A sum of squares for eight Majorana fermions with seven couplings

The γᵢ are Hermitian, with γᵢγⱼ + γⱼγᵢ = 2δᵢⱼ, and act on 16 states, of both fermion parities. A string is a Hermitian product such as iγ₁γ₂, and squares to 1. Enclose the lowest eigenvalue E₀ of
  (a) H = 2iγ₂γ₈ − iγ₄γ₈ − 2iγ₅γ₈ + 2γ₁γ₂γ₇γ₈ − γ₂γ₃γ₅γ₆ + γ₂γ₄γ₅γ₇ + γ₃γ₄γ₆γ₈
  (b) H = iγ₂γ₈ + iγ₄γ₈ − iγ₅γ₈ − γ₁γ₂γ₇γ₈ − 3γ₂γ₃γ₅γ₆ + γ₂γ₄γ₅γ₇ + γ₃γ₄γ₆γ₈

Bounds are rounded outwards (lower ones down, upper ones up). Unless stated otherwise, percentages come from the rounded numbers as printed.

(a) Giving each term its own lowest eigenvalue, E₀ ≥ −10. The aim is to write the energy as a constant plus squares A†A, whose means cannot be negative. Take
  A₁ = γ₁γ₂γ₄γ₇ + 4γ₃γ₅γ₆γ₈ + 2iγ₃γ₄γ₆γ₇ − iγ₁γ₄γ₅γ₈ + iγ₁γ₂γ₃γ₄γ₆γ₇ + 6iγ₁γ₃γ₅γ₆γ₇γ₈
    A₁†A₁ = 59 + 8γ₁γ₂γ₃γ₄γ₅γ₆γ₇γ₈ − 2iγ₃γ₆ − 12iγ₂γ₃γ₄γ₅γ₆γ₈ + 8iγ₁γ₂γ₄γ₅γ₇γ₈ − 48iγ₁γ₇ + 24γ₁γ₄γ₅γ₈ + 12γ₃γ₄γ₆γ₇ + 12γ₂γ₄γ₅γ₈
  A₂ = 2 + 6γ₁γ₂γ₇γ₈ + 2iγ₁γ₇ − iγ₁γ₂γ₄γ₇ − 2iγ₁γ₂γ₅γ₇ − γ₁γ₄γ₅γ₈ + γ₁γ₂γ₃γ₄γ₆γ₇ − γ₁γ₃γ₅γ₆γ₇γ₈
    A₂†A₂ = 52 + 24γ₁γ₂γ₇γ₈ + 8iγ₁γ₇ − 4γ₁γ₄γ₅γ₈ + 24iγ₂γ₈ − 12iγ₄γ₈ − 24iγ₅γ₈ + 12γ₂γ₄γ₅γ₇ + 12γ₃γ₄γ₆γ₈ − 12γ₂γ₃γ₅γ₆ − 2iγ₃γ₆ + 2iγ₂γ₃γ₄γ₅γ₆γ₈ − 2γ₃γ₄γ₆γ₇ − 2γ₂γ₄γ₅γ₈
Let W = A₁†A₁ + 6A₂†A₂, and compare it with the energy term by term:
operator | coefficient in W | in 72H
iγ₂γ₈ | 6·24 = 144 | 144
iγ₄γ₈ | 6·(−12) = −72 | −72
iγ₅γ₈ | 6·(−24) = −144 | −144
γ₁γ₂γ₇γ₈ | 6·24 = 144 | 144
γ₂γ₃γ₅γ₆ | 6·(−12) = −72 | −72
γ₂γ₄γ₅γ₇ | 6·12 = 72 | 72
γ₃γ₄γ₆γ₈ | 6·12 = 72 | 72
γ₁γ₂γ₃γ₄γ₅γ₆γ₇γ₈ | 8 | 0
iγ₃γ₆ | −2 + 6·(−2) = −14 | 0
iγ₂γ₃γ₄γ₅γ₆γ₈ | −12 + 6·2 = 0 | 0
iγ₁γ₂γ₄γ₅γ₇γ₈ | 8 | 0
iγ₁γ₇ | −48 + 6·8 = 0 | 0
γ₁γ₄γ₅γ₈ | 24 + 6·(−4) = 0 | 0
γ₃γ₄γ₆γ₇ | 12 + 6·(−2) = 0 | 0
γ₂γ₄γ₅γ₈ | 12 + 6·(−2) = 0 | 0
1 | 59 + 6·52 = 371 | 0
So 72H = W − 371 − 8γ₁γ₂γ₃γ₄γ₅γ₆γ₇γ₈ + 14iγ₃γ₆ − 8iγ₁γ₂γ₄γ₅γ₇γ₈. As ⟨W⟩ ≥ 0 and no string's mean exceeds 1 in size, E₀ ≥ (−371 − 8 − 14 − 8)/72 = −401/72 ≥ −5.5695.

For an upper bound, start from the uniform mixture with iγ₁γ₇ = 1, iγ₂γ₈ = −1. With c = cos θ and s = sin θ, U = exp(iθG/2) has U†PU = cP + i·sPG if P anticommutes with G. Apply U in turn for
  G = iγ₂γ₅, c₁ = 15/17, s₁ = −8/17
  G = γ₄γ₅γ₇γ₈, c₂ = 15/17, s₂ = −8/17
  G = iγ₁γ₃γ₅γ₆γ₇γ₈, c₃ = 24/25, s₃ = −7/25
  G = γ₁γ₂γ₄γ₇, c₄ = 40/41, s₄ = 9/41
Only products of the fixed strings have nonzero means in the starting state, so ⟨iγ₂γ₈⟩ = −c₁c₂c₃c₄ = −8640/11849, ⟨iγ₄γ₈⟩ = c₁c₃s₄ = 648/3485, ⟨iγ₅γ₈⟩ = −s₁ = 8/17, ⟨γ₁γ₂γ₇γ₈⟩ = −c₁c₃c₄ = −576/697, ⟨γ₂γ₃γ₅γ₆⟩ = −c₁s₃c₄ = 168/697, ⟨γ₂γ₄γ₅γ₇⟩ = c₁s₂c₄ = −4800/11849, ⟨γ₃γ₄γ₆γ₈⟩ = 0. This gives ⟨H⟩ = 2·(−8640/11849) − 648/3485 − 2·(8/17) + 2·(−576/697) − 168/697 − 4800/11849 ≤ −4.8843.

Hence −5.5695 ≤ E₀ ≤ −4.8843, a gap of 14% of the trial energy's depth below the spectrum's mean (at 0). Numerically (uncertified) E₀ ≈ −5.5503, so the upper bound has 97% of the slack. Of the unrounded lower bound's slack in the ground state, in shares rounded to add up, the squares in turn hold 12%, 88%, and the leftover terms 0%.

(b) Term by term, E₀ ≥ −9. Take
  A₁ = 6 − iγ₅γ₈ − 2γ₁γ₂γ₇γ₈ − 6γ₂γ₃γ₅γ₆
    A₁² = 77 − 12iγ₅γ₈ − 24γ₁γ₂γ₇γ₈ − 72γ₂γ₃γ₅γ₆
  A₂ = 2 + 5γ₂γ₄γ₅γ₇ + iγ₂γ₄γ₇γ₈ + 2iγ₂γ₅γ₇γ₈ − 2iγ₄γ₅γ₇γ₈ + 2γ₂γ₃γ₅γ₆γ₇γ₈
    A₂†A₂ = 42 + 20γ₂γ₄γ₅γ₇ − 10iγ₅γ₈ + 20iγ₄γ₈ + 20iγ₂γ₈ + 20γ₃γ₄γ₆γ₈ + 8iγ₃γ₆
Let W = 5A₁² + 6A₂†A₂:
operator | in W | in 120H
iγ₂γ₈ | 6·20 = 120 | 120
iγ₄γ₈ | 6·20 = 120 | 120
iγ₅γ₈ | 5·(−12) + 6·(−10) = −120 | −120
γ₁γ₂γ₇γ₈ | 5·(−24) = −120 | −120
γ₂γ₃γ₅γ₆ | 5·(−72) = −360 | −360
γ₂γ₄γ₅γ₇ | 6·20 = 120 | 120
γ₃γ₄γ₆γ₈ | 6·20 = 120 | 120
iγ₃γ₆ | 6·8 = 48 | 0
1 | 5·77 + 6·42 = 637 | 0
So 120H = W − 637 − 48iγ₃γ₆. Thus E₀ ≥ (−637 − 48)/120 = −137/24 ≥ −5.7084.

For an upper bound, start from the uniform mixture with iγ₂γ₅ = iγ₃γ₆ = 1, iγ₄γ₈ = −1. Apply U in turn for
  G = γ₂γ₅γ₇γ₈, c₁ = 15/17, s₁ = 8/17
  G = iγ₁γ₃γ₅γ₆γ₇γ₈, c₂ = 40/41, s₂ = −9/41
  G = γ₃γ₅γ₆γ₈, c₃ = 40/41, s₃ = −9/41
  G = γ₂γ₃γ₆γ₈, c₄ = 40/41, s₄ = 9/41
Then ⟨iγ₂γ₈⟩ = c₂s₃ = −360/1681, ⟨iγ₄γ₈⟩ = ⟨γ₃γ₄γ₆γ₈⟩ = −c₁c₂c₃c₄ = −960000/1171657, ⟨iγ₅γ₈⟩ = c₂c₃s₄ = 14400/68921, ⟨γ₁γ₂γ₇γ₈⟩ = −s₂c₃ = 360/1681, ⟨γ₂γ₃γ₅γ₆⟩ = c₂c₃c₄ = 64000/68921, ⟨γ₂γ₄γ₅γ₇⟩ = −s₁c₃c₄ = −12800/28577. This gives ⟨H⟩ = −360/1681 − 960000/1171657 − 14400/68921 − 360/1681 − 3·(64000/68921) − 12800/28577 − 960000/1171657 ≤ −5.5096.

Hence −5.7084 ≤ E₀ ≤ −5.5096, a gap of 3.6% of the trial energy's depth below the spectrum's mean (at 0). Numerically E₀ ≈ −5.6888, so the upper bound has 90% of the slack. The squares hold 63%, 37%, and the leftover terms 0%.